Density-matrix bounds for dioxygen difluoride (FOOF) as its O–F bonds stretch, (6e, 6o)

The model geometry is C2, with these bond lengths in Å: O1–F1, O2–F2 1.47; O1–O2 1.24. Angle: F1–O1–O2 109°. Dihedral: F1–O1–O2–F2 −87°. From there O1–F1 and O2–F2 are set to r = 1.2, 1.47, 1.8, 2.1, 2.5, 2.9 and 3.7 Å, the pieces moving rigidly. At each point H is the Coulomb Hamiltonian of 6 electrons in the 6 natural orbitals of a ¹A CASSCF/def2-SVP solution, with 14 inner orbitals (7 a, 7 b) kept full. This finite model is defined by its integrals in double precision, and its lower bounds say nothing about the continuum.

Orbitals at 1.47 Å (C2 labels; main atomic weights):
1 (a): σ(O1–O2); O 2p 96%
2 (a): σ(O–F); F 2p 55%, O 2p 44%
3 (b): σ(O–F); F 2p 56%, O 2p 43%
4 (b): σ*(O–F); O 2p 51%, F 2p 40%
5 (a): σ*(O–F); O 2p 50%, F 2p 40%
6 (b): σ*(O1–O2); O 2p 76%, O 2s 17%

E(r) is H's lowest singlet eigenvalue, in millihartree (mEh) from −347.906 hartree. The correlation energy will mean its depth below the restricted Hartree–Fock solution of H that is reached from Φ, the closed-shell determinant of these orbitals with most weight in that state. How do the lower bounds hold up along this path, and do MP2 or coupled cluster fall below them?

Energy bounds are rounded outwards (lower ones down, upper ones up), and MP2, CCSD and CCSD(T) energies towards E. The bounds' gaps, and the percentages that follow, come from the printed numbers, and are rounded up where marked ≤.

⟨H⟩ is linear in the one- and two-electron density matrices (the moments), so its minimum under conditions that every state obeys is a lower bound, here certified in interval arithmetic. The minimizing moments are called the optimum. With annihilators a, occupations n = a†a and their total N, ⟨B†B⟩ ≥ 0 for any linear combination B of monomials aa (D), a†a† (Q) or a†a (G). For aaa (T1) or a†aa (T2), the three-electron terms cancel in ⟨B†B + BB†⟩ ≥ 0. The moments are spin-invariant, and obey the sum rules ⟨X(N − 6)⟩ = ⟨XS_z⟩ = 0 for X = 1 or a†a.

Full CI gives the trial state Ψ (¹A), which is numerically exact, so the gaps below are the lower bounds' own slack.
r | natural occupations | weight of Φ | correlation energy | E ≤
1.2 Å | 1.97 1.97 1.97 0.03 0.03 0.02 | 0.96 | 102 | −64.909
1.47 Å | 1.97 1.89 1.88 0.12 0.11 0.03 | 0.88 | 168 | −168.467
1.8 Å | 1.97 1.65 1.65 0.35 0.35 0.03 | 0.67 | 287 | −159.743
2.1 Å | 1.97 1.38 1.38 0.62 0.62 0.03 | 0.46 | 406 | −150.454
2.5 Å | 1.97 1.15 1.14 0.86 0.85 0.03 | 0.28 | 521 | −148.610
2.9 Å | 1.97 1.06 1.05 0.95 0.94 0.03 | 0.22 | 555 | −148.801
3.7 Å | 1.97 1.00 1.00 1.00 1.00 0.03 | 0.19 | 574 | −148.419

Lower bounds, with each gap as a share of the correlation energy:
r | DQ | DQG | DQG+T1 | DQG+T1+T2
1.2 Å | −240.6 (172%) | −68.47 (3.5%) | −65.604 (0.68%) | −65.006 (0.095%)
1.47 Å | −565 (236%) | −173.68 (3.1%) | −170.104 (0.97%) | −168.710 (0.14%)
1.8 Å | −697 (187%) | −166.13 (2.2%) | −162.19 (0.85%) | −160.102 (0.13%)
2.1 Å | −682 (131%) | −156.81 (1.6%) | −151.946 (0.37%) | −150.746 (0.072%)
2.5 Å | −651 (96%) | −151.62 (0.58%) | −149.185 (0.11%) | −148.682 (0.014%)
2.9 Å | −650 (90%) | −150.096 (0.23%) | −149.055 (0.046%) | −148.815 (0.0025%)
3.7 Å | −661 (89%) | −149.277 (0.15%) | −148.521 (0.018%) | −148.420 (≤ 0.00018%)
mean seconds | 0.08 | 0.2 | 0.3 | 1.2

Next is the DQG optimum, uncertified. An eigenvalue is the least value of a condition's mean square over B with coefficients of norm 1 (– if above −10⁻⁵).
r | DQG gap | largest difference from Ψ's occupations | T1 eigenvalue | T2 eigenvalue | gap closed by T1
1.2 Å | 3.561 | 0.0033 | −0.0028 | −0.0041 | 80%
1.47 Å | 5.213 | 0.0037 | −0.0052 | −0.0087 | 69%
1.8 Å | 6.387 | 0.0045 | −0.014 | −0.025 | 62%
2.1 Å | 6.356 | 0.010 | −0.051 | −0.085 | 77%
2.5 Å | 3.01 | 0.033 | −0.071 | −0.12 | 81%
2.9 Å | 1.295 | 0.020 | −0.074 | −0.12 | 80%
3.7 Å | 0.858 | 0.0018 | −0.068 | −0.10 | 88%

At 1.47 Å, Ψ has the leading weights |222000⟩ 0.875, |211110⟩ 0.052, |220200⟩ 0.015 (digits are occupations of that point's natural orbitals, in order). The DQG optimum violates T2, for example on orbitals 1 [σ(O1–O2)], 2 [σ(O–F)], 4 [σ*(O–F)] and 6 [σ*(O1–O2)]. Take B₁ = a†₂↓a₄↑a₁↑ and B₂ = a†₁↓a₆↑a₁↑ (braces are anticommutators).
rounded mean of | Ψ | DQG
{B₁†, B₁} = n₁↑(1−n₂↓)n₄↑ + (1−n₁↑)n₂↓(1−n₄↑) = n₂↓ − n₁↑n₂↓ + n₁↑n₄↑ − n₂↓n₄↑ | 0.0405 | 0.0324
{B₂†, B₂} = n₁↑(1−n₁↓)n₆↑ + (1−n₁↑)n₁↓(1−n₆↑) | 0.0008 | 0.0001
{B₁†, B₂} = −[n₁↑ + (1−n₁↑)]a†₁↓a†₄↑a₆↑a₂↓ = −a†₁↓a†₄↑a₆↑a₂↓ | 0.0044 | 0.0095
In the last column the cross term's size exceeds the Cauchy–Schwarz limit √(0.0324×0.0001) = 0.0018. For B = B₁ − 3B₂, ⟨B†B + BB†⟩ = 0.0324 + 9×0.0001 − 6×0.0095 = −0.0237, against 0.0213 in Ψ. Alone, this 2×2 block gives E ≥ −172.95, closing 14% of the gap.

That optimum also violates T1, for example on orbitals 1 [σ(O1–O2)], 4 [σ*(O–F)] and 6 [σ*(O1–O2)]. For B = a₆↑a₄↑a₁↑, {B†, B} = n₁↑n₄↑n₆↑ + (1−n₁↑)(1−n₄↑)(1−n₆↑) = 1 − n₁↑ − n₄↑ − n₆↑ + n₁↑n₄↑ + n₁↑n₆↑ + n₄↑n₆↑ has the mean 0.0002 in Ψ, but −0.0019 in that optimum. Alone, this inequality gives E ≥ −173.58, closing 1.9% of the gap.

At 1.8 Å, where the DQG gap is largest in mEh, Ψ has the leading weights |222000⟩ 0.668, |211110⟩ 0.142, |220020⟩ 0.045. The DQG optimum violates T2, for example on orbitals 2 [σ(O–F)] and 4, 5 [σ*(O–F)]. Take B₁ = a†₄↓a₅↑a₂↑ and B₂ = a†₅↓a₄↑a₂↑.
rounded mean of | Ψ | DQG
{B₁†, B₁} = n₂↑(1−n₄↓)n₅↑ + (1−n₂↑)n₄↓(1−n₅↑) = n₄↓ − n₂↑n₄↓ + n₂↑n₅↑ − n₄↓n₅↑ | 0.091 | 0.126
{B₂†, B₂} = n₂↑n₄↑(1−n₅↓) + (1−n₂↑)(1−n₄↑)n₅↓ | 0.057 | 0.033
{B₁†, B₂} = −[n₂↑ + (1−n₂↑)]a†₅↑a†₅↓a₄↓a₄↑ = −a†₅↑a†₅↓a₄↓a₄↑ | −0.071 | −0.079
In the last column the cross term's size exceeds the Cauchy–Schwarz limit √(0.126×0.033) = 0.064. For B = B₁ + 2B₂, ⟨B†B + BB†⟩ = 0.126 + 4×0.033 − 4×0.079 = −0.058, against 0.035 in Ψ. Alone, this 2×2 block gives E ≥ −165.76, closing 5.8% of the gap.

That optimum also violates T1, for example on orbitals 2, 3 [σ(O–F)] and 4 [σ*(O–F)]. Take B₁ = a₄↑a₃↓a₃↑ and B₂ = a₄↑a₂↓a₂↑.
rounded mean of | Ψ | DQG
{B₁†, B₁} = n₃↑n₃↓n₄↑ + (1−n₃↑)(1−n₃↓)(1−n₄↑) = 1 − n₃↑ − n₃↓ − n₄↑ + n₃↑n₃↓ + n₃↑n₄↑ + n₃↓n₄↑ | 0.090 | 0.124
{B₂†, B₂} = n₂↑n₂↓n₄↑ + (1−n₂↑)(1−n₂↓)(1−n₄↑) | 0.057 | 0.033
{B₁†, B₂} = [n₄↑ + (1−n₄↑)]a†₃↑a†₃↓a₂↓a₂↑ = a†₃↑a†₃↓a₂↓a₂↑ | 0.071 | 0.077
In the last column the cross term's size exceeds the Cauchy–Schwarz limit √(0.124×0.033) = 0.064. For B = B₁ − 2B₂, ⟨B†B + BB†⟩ = 0.124 + 4×0.033 − 4×0.077 = −0.052, against 0.034 in Ψ. Alone, this 2×2 block gives E ≥ −165.88, closing 3.9% of the gap.

At 3.7 Å, Ψ has the leading weights |211110⟩ 0.246, |222000⟩ 0.187, |220200⟩ 0.185. The DQG optimum violates T1, for example on orbitals 2 [π*(O1–O2)] and 4, 5 [mixed]. Take B₁ = a₄↓a₄↑a₂↑ and B₂ = a₅↓a₅↑a₂↑.
rounded mean of | Ψ | DQG
{B₁†, B₁} = n₂↑n₄↑n₄↓ + (1−n₂↑)(1−n₄↑)(1−n₄↓) = 1 − n₂↑ − n₄↑ − n₄↓ + n₂↑n₄↑ + n₂↑n₄↓ + n₄↑n₄↓ | 0.375 | 0.294
{B₂†, B₂} = n₂↑n₅↑n₅↓ + (1−n₂↑)(1−n₅↑)(1−n₅↓) | 0.000 | 0.009
{B₁†, B₂} = [n₂↑ + (1−n₂↑)]a†₄↑a†₄↓a₅↓a₅↑ = a†₄↑a†₄↓a₅↓a₅↑ | 0.000 | 0.139
In the last column the cross term's size exceeds the Cauchy–Schwarz limit √(0.294×0.009) = 0.051. For B = B₁ − 2B₂, ⟨B†B + BB†⟩ = 0.294 + 4×0.009 − 4×0.139 = −0.226, against 0.375 in Ψ. Alone, this 2×2 block gains next to nothing.

MP2, CCSD (iterated from the CISD amplitudes) and CCSD(T) are floating-point values for the same H, on the restricted Hartree–Fock solution that Φ relaxes to. A value below a lower bound is marked with the first rung that shows it. A – means that the method was not run, the reference being too poor, or did not converge. Unmarked values lie above E.
r | HOMO–LUMO gap (hartree) | MP2 | CCSD | CCSD(T)
1.2 Å | 1.52 | −36.5 | −64.65 | −64.827
1.47 Å | 0.88 | −110.6 | −167.87 | −168.339
1.8 Å | 0.53 | −47.5 | −159.32 | −160.11 < DQG+T1+T2
2.1 Å | 0.37 | −2.4 | −157.2 < DQG | −157.9 < DQG
2.5 Å | 0.17 | −5.7 | −249.7 < DQG | −274.3 < DQG
2.9 Å | 0.12 | −306.1 < DQG | – | –
3.7 Å | 0.09 | −675.7 < DQ | −113.5 | −114.5
CCSD(T) is below this H's exact energy at 1.8 Å, 2.1 Å and 2.5 Å, at 2.5 Å by at least −148.682 − (−274.3) = 125.618 mEh (24% of the correlation energy). CCSD is below this H's exact energy at 2.1 Å and 2.5 Å, at 2.5 Å by at least −148.682 − (−249.7) = 101.018 mEh (19% of the correlation energy). MP2 is below this H's exact energy at 2.9 Å and 3.7 Å, at 3.7 Å by at least −148.420 − (−675.7) = 527.28 mEh (92% of the correlation energy).

One point's lower bound and another's upper bound enclose E(3.7 Å) − E(1.47 Å), which the trial energies put at 20.048.
conditions | at least | at most | width over that
DQG | −149.277 − (−168.467) = 19.19 | −148.419 − (−173.68) = 25.261 | 30%
DQG+T1 | −148.521 − (−168.467) = 19.946 | −148.419 − (−170.104) = 21.685 | 8.7%
DQG+T1+T2 | −148.420 − (−168.467) = 20.047 | −148.419 − (−168.710) = 20.291 | 1.2%
DQG proves that 1.47 Å is the lowest of these points in this orbital space, whereas DQ cannot rule out 1.2 Å, 1.8 Å, 2.1 Å, 2.5 Å, 2.9 Å or 3.7 Å.